The spinless Salpeter equation for a particle of mass 2 in a potential that changes its power

In the continuum in three dimensions (ħ = c = 1), H = √(p² + 4) + V(r), with V = 4r√(1 + r). Bound the lowest level E for ℓ = 0, 1 and 3. Gaps are relative to the kinetic energy, without the rest mass.

Bounds are rounded outwards (lower ones down, upper ones up). Gaps and other percentages come from the printed numbers.

Two local substitutes for the root give lower bounds. One is Herbst's inequality, which in the sector ℓ is |p| ≥ C/r with C = 2Γ(ℓ/2 + 1)²/Γ(ℓ/2 + ½)². It's applied after √(p² + 4) ≥ s|p| + 2√(1 − s²) for any s in [0, 1]. The other uses that the square root is operator monotone: for any φ(r), 4 + p² ≥ M = 4 + φ′ + (2ℓ + 2)φ/r − φ², so H ≥ V + √M if M ≥ 0. From above, the root lies below each tangent (4 + p² + μ²)/(2μ), which gives a Schrödinger operator, and Ritz's method can take it exactly in momentum space. All bounds are proved in interval arithmetic. Brackets show the gap to the best bound on the other side.

For ℓ = 0, where the kinetic energy is about 1.64 (uncertified):
- With C = 2/π and s = 0.73, V + 0.73C/r ≥ 2.917, with its minimum at r ≈ 0.30, and the mass adds about 1.367, so E ≥ 4.28 (88%).
- φ = 2.3r/(0.25 + r²) gives M = 4 + 6.9/(0.25 + r²) − 9.89r²/(0.25 + r²)² and E ≥ 5.24 (30%), tightest at r ≈ 0.46.
- φ = 0.6r/(0.25 + r²) + 6.5r e^(−r) gives M = 4 + 1.8/(0.25 + r²) + 19.5e^(−r) − 6.5r e^(−r) − 1.56r²/(0.25 + r²)² − 7.8r²e^(−r)/(0.25 + r²) − 42.25r²e^(−2r) and E ≥ 5.52 (13%), tightest at r ≈ 0.40.
- The best φ solves a Klein–Gordon problem: a validated node count shows 4 + p² ≥ max(5.633 − V, 0)², so E ≥ 5.633 (5.8%).
- The nonrelativistic tangent μ = 2 adds 2 to the level of p²/4 + V, at most 4.3869, so E ≤ 6.387 (46%).
- The tangent μ = 3.7 adds about 2.3905 to the level of p²/7.4 + V, at most 3.4910, so E ≤ 5.882 (15%).
- The radial function e^(−3.5r) has ⟨V⟩ ≈ 2.1406 and ⟨p²⟩ = 12.25, so Jensen's inequality would put its kinetic term below 4.0312. Its momentum density, ∝ p²/(p² + 12.25)⁴, gives about 3.6974, so E ≤ 5.838 (13%).
- Polynomials of 4, 6 and 8 terms times e^(−8r) give E ≤ 5.72896, 5.72810 and 5.72806 (1.2 s).
So 5.633 ≤ E ≤ 5.72806, a gap of 5.8%. The last Ritz step gained under 0.1% of that.

For ℓ = 1, where the kinetic energy is about 2.45 (uncertified):
- With C = π/2 and s = 0.86, V + 0.86C/r ≥ 5.149, with its minimum at r ≈ 0.49, and the mass adds about 1.0206, so E ≥ 6.16 (49%).
- φ = 3r/(0.25 + r²) gives M = 4 + 15/(0.25 + r²) − 15r²/(0.25 + r²)² and E ≥ 6.77 (24%), tightest at r ≈ 0.56.
- φ = 0.73r/(0.25 + r²) + 6.56r/(1 + r²) gives M = 4 + 3.65/(0.25 + r²) + 32.8/(1 + r²) − 1.9929r²/(0.25 + r²)² − 9.5776r²/((1 + r²)(0.25 + r²)) − 56.1536r²/(1 + r²)² and E ≥ 7.16 (8.5%), tightest at r ≈ 0 and 0.62.
- The best φ gives E ≥ 7.300 (2.7%).
- The nonrelativistic tangent μ = 2 adds 2 to the level of p²/4 + V, at most 6.5562, so E ≤ 8.557 (51%).
- The tangent μ = 4.5 adds about 2.6944 to the level of p²/9 + V, at most 4.8292, so E ≤ 7.524 (9.1%).
- The radial function r e^(−4.4r) has ⟨V⟩ ≈ 2.9377 and ⟨p²⟩ = 19.36, so Jensen's inequality would put its kinetic term below 4.8333. Its momentum density, ∝ p⁴/(p² + 19.36)⁶, gives about 4.5277, so E ≤ 7.466 (6.8%).
- Polynomials of 4, 6 and 8 terms times r e^(−8r) give E ≤ 7.36747, 7.36737 and 7.36734 (1.3 s).
So 7.300 ≤ E ≤ 7.36734, a gap of 2.7%. The last Ritz step gained under 0.1% of that.

For ℓ = 3, where the kinetic energy is about 3.84 (uncertified):
- With C = 9π/8 and s = 0.93, V + 0.93C/r ≥ 8.342, with its minimum at r ≈ 0.72, and the mass adds about 0.735, so E ≥ 9.07 (25%).
- φ = 10.5r/(1 + r²) gives M = 4 + 94.5/(1 + r²) − 131.25r²/(1 + r²)² and E ≥ 9.80 (5.6%), tightest at r ≈ 0.81.
- φ = 9.2r/(1 + r²) + 1.09r e^(−0.5r) gives M = 4 + 9.81e^(−0.5r) − 0.545r e^(−0.5r) + 82.8/(1 + r²) − 1.1881r²e^(−r) − 20.056r²e^(−0.5r)/(1 + r²) − 103.04r²/(1 + r²)² and E ≥ 9.82 (5.1%), tightest at r ≈ 0 and 0.79.
- The best φ gives E ≥ 9.981 (0.92%).
- The nonrelativistic tangent μ = 2 adds 2 to the level of p²/4 + V, at most 10.4103, so E ≤ 12.411 (63%).
- The tangent μ = 5.9 adds about 3.2890 to the level of p²/11.8 + V, at most 6.8724, so E ≤ 10.162 (4.7%).
- The radial function r³ e^(−5.8r) has ⟨V⟩ ≈ 4.2238 and ⟨p²⟩ = 33.64, so Jensen's inequality would put its kinetic term below 6.1352. Its momentum density, ∝ p⁸/(p² + 33.64)¹⁰, gives about 5.8743, so E ≤ 10.099 (3.1%).
- Polynomials of 4, 6 and 8 terms times r³ e^(−8r) give E ≤ 10.01662, 10.01630 and 10.01629 (1.2 s).
So 9.981 ≤ E ≤ 10.01629, a gap of 0.92%. The last Ritz step gained under 0.1% of that.

The step from ℓ = 0 to ℓ = 1 is therefore between 1.57 and 1.74.